Casimir bounds for Ni₁₃ as a polyhedron of 2 triangles, 2 quadrilaterals, 4 pentagons and 1 hexagon

All 13 sites are Ni²⁺ (s = 1). H = Σ J Sᵢ·Sⱼ over 20 bonds (model values, cm⁻¹):
J = 20 on the path 1–2–…–13, 1–10, 1–12, 2–8, 3–6, 4–9, 5–7, 8–13, 11–13
Bound E₀, the lowest of its 1,594,323 energies, by splitting H into solvable pieces.

Bounds are rounded outwards (lower ones down, upper ones up). Gaps, the slack and its shares come from the printed numbers.

If H is a sum of pieces, E₀ is at least the sum of their lowest eigenvalues. S(A) sums the spins on the sites A, so S(A)² = Σ s(s+1) + 2Σ Sᵢ·Sⱼ. Two such spins of sizes a and b, coupled to c (written a ⊗ b → c), have S(A)·S(B) = [c(c+1) − a(a+1) − b(b+1)]/2. Images are under the 4 symmetries generated by (1 3)(4 10)(5 11)(6 12)(7 13) and (1 4)(2 9)(3 10)(5 12)(6 11)(7 13).

Minimizing each bond, E₀ ≥ −20×20×1×(1 + 1) = −800. That would need S₈·S(2,7,9,13) = −4×2 = −8, below its minimum −5.

A star is a site with some of its neighbours. A linear program shares the couplings among stars:
  10 S₈·S(2,7,9,13) ≥ −10×1×(4 + 1) = −50
  10 S₁·S(2,10,12) ≥ −10×1×(3 + 1) = −40; likewise S₃·S(2,4,6), S₄·S(3,5,9) and S₁₀·S(1,9,11)
  10 S₂·S(1,3,8) ≥ −10×1×(3 + 1) = −40; likewise S₉·S(4,8,10)
  10 S₅·S(4,6,7) ≥ −10×1×(3 + 1) = −40; likewise S₆·S(3,5,7), S₁₁·S(10,12,13) and S₁₂·S(1,11,13)
  10 S₇·S(5,6,8) ≥ −10×1×(3 + 1) = −40; likewise S₁₃·S(8,11,12)
Pairs in several pieces get their full J: 2×10 = 20 on 1–2, 1–10, 1–12, 2–8, 5–6, 5–7, 7–8 (and pairs equivalent by symmetry). So E₀ ≥ −50 − 4×40 − 2×40 − 4×40 − 2×40 = −530. No weights do better: ⟨Sᵢ·Sⱼ⟩ = −1.5 on 1–2, 1–12, 2–3, 3–6, 4–5, 4–9, 7–8, 8–13, 9–10, 10–11; −1 on 1–10, 2–8, 3–4, 8–9; −1.25 on 5–6, 5–7, 6–7, 11–12, 11–13, 12–13 obeys all such inequalities at this energy. But it makes S(5,6,7)² = 6 + 2×(−3×1.25) = −1.5, below its minimum 0.

Adding triangles:
  20 S₈·S(2,7,9,13) ≥ −20×1×(4 + 1) = −100
  10 S₁·S(2,10,12) ≥ −10×1×(3 + 1) = −40; likewise S₃·S(2,4,6), S₄·S(3,5,9) and S₁₀·S(1,9,11)
  10 S₁·S(2,12) ≥ −10×1×(2 + 1) = −30; likewise S₃·S(2,6), S₄·S(5,9) and S₁₀·S(9,11)
  10 S(5,6,7)² ≥ 0; likewise S(11,12,13)²
Pairs in several pieces get their full J: 2×10 = 20 on 1–2, 1–10, 1–12 (and pairs equivalent by symmetry). Subtract the squares' s(s+1) terms, 60×2 = 120. So E₀ ≥ −100 − 4×40 − 4×30 − 120 = −500. Bicliques such as S(1,11)·S(10,12) gain nothing.

Any state's mean energy bounds E₀ from above. A collinear state with 2, 4, 6, 8, 10, 12 down frustrates 2–8, 5–7, 11–13 and gives −17×20 + 3×20 = −280. In a coupled state Sᵢ acts as gᵢS(A) (projection theorem), with g = 1 at first. Joining A to B adds the energy K times the product S(A)·S(B), where K = Σ J gᵢgⱼ over the bonds between them:
  Align S(3,5) to 2: g = 1/2.
  Align S(4,6) to 2: g = 1/2.
  Align S(7,9,13) to 3: g = 1/3.
  Align S(10,12) to 2: g = 1/2.
  S(10,12) with S₁₁, 2 ⊗ 1 → 1: product (2 − 6 − 2)/2 = −3, K = 2×20×(1/2) = 20, energy −60; g scales by (6 − 3)/2 = 3/2 and −1/2.
  S₂ with S(10,11,12), 1 ⊗ 1 → 2: product (6 − 2 − 2)/2 = 1, K = 0, energy 0; g scales by 1/2 and 1/2.
  S₁ with S(2,10,11,12), 1 ⊗ 2 → 1: product (2 − 2 − 6)/2 = −3, K = 20×(1/2) + 2×20×(3/8) = 25, energy −75; g scales by (2 − 3)/2 = −1/2 and 3/2.
  S(1,2,10,11,12) with S(4,6), 1 ⊗ 2 → 3: product (12 − 2 − 6)/2 = 2, K = 0, energy 0; g scales by (2 + 2)/12 = 1/3 and 2/3.
  S(1,2,4,6,10,11,12) with S(3,5), 3 ⊗ 2 → 1: product (2 − 12 − 6)/2 = −8, K = 20×(1/4)×(1/2) + 4×20×(1/3)×(1/2) = 95/6, energy −380/3; g scales by (12 − 8)/2 = 2 and −1.
  S(1…6,10,11,12) with S₈, 1 ⊗ 1 → 2: product (6 − 2 − 2)/2 = 1, K = 20×(1/2) = 10, energy 10; g scales by 1/2 and 1/2.
  S(1…6,8,10,11,12) with S(7,9,13), 2 ⊗ 3 → 1: product (2 − 6 − 12)/2 = −8, K = 2×20×(1/3)×(1/3) + 20×(−1/4)×(1/3) + 3×20×(1/3)×(1/2) + 2×20×(3/16)×(1/3) + 20×(−1/8)×(1/3) = 130/9, energy −1040/9.
So E₀ ≤ −60 − 75 − 380/3 + 10 − 1040/9 = −3305/9, with S = 1.

method | certified E₀ | relative gap to −405.83
20 bonds | ≥ −800.00 | 97.1%
+ 59 stars | ≥ −530.00 | 31%
+ 2 triangles | ≥ −500.00 | 23%
+ 2 bicliques | ≥ −500.00 | 23%
+ mixtures of S(A)², S(B)², S(A)·S(B) on pairs, ≤ 6 connected sites, stars or bicliques (0.2 s) | ≥ −461.70 | 14%
SDP, ⟨O†O⟩ ≥ 0 for O linear in the spins (25 moments, <0.1 s) | ≥ −605.72 | 49%
SDP, O quadratic (845 moments, 1 s) | ≥ −421.75 | 3.9%
collinear | ≤ −280.00 | 31%
coupled | ≤ −367.22 | 9.5%
matrix-product state (80 multiplets kept, S = 0, 1 s) | ≤ −405.83 | 0

Uncertified ⟨Sᵢ·Sⱼ⟩, averaged over images, in the matrix-product state (coupled state in brackets): −1.247 (−0.972) on 1–2, −1.208 (−1.229) on 1–10, −1.195 (−1.323) on 1–12, −0.512 (−0.417) on 2–8, −0.966 (−1.417) on 5–6, −0.637 (−0.097) on 5–7, −1.303 (−1.333) on 7–8. The last split's slack, −405.83 + 500 = 94.17, divides among its pieces by how far their means in that state (from unrounded correlations) exceed their minima:
piece | mean | minimum | share with images
10 S(5,6,7)² | 15.2 | 0 | 32%
20 S₈·S(2,7,9,13) | −72.6 | −100 | 29%
10 S₁·S(2,12) | −24.4 | −30 | 24%
10 S₁·S(2,10,12) | −36.5 | −40 | 15%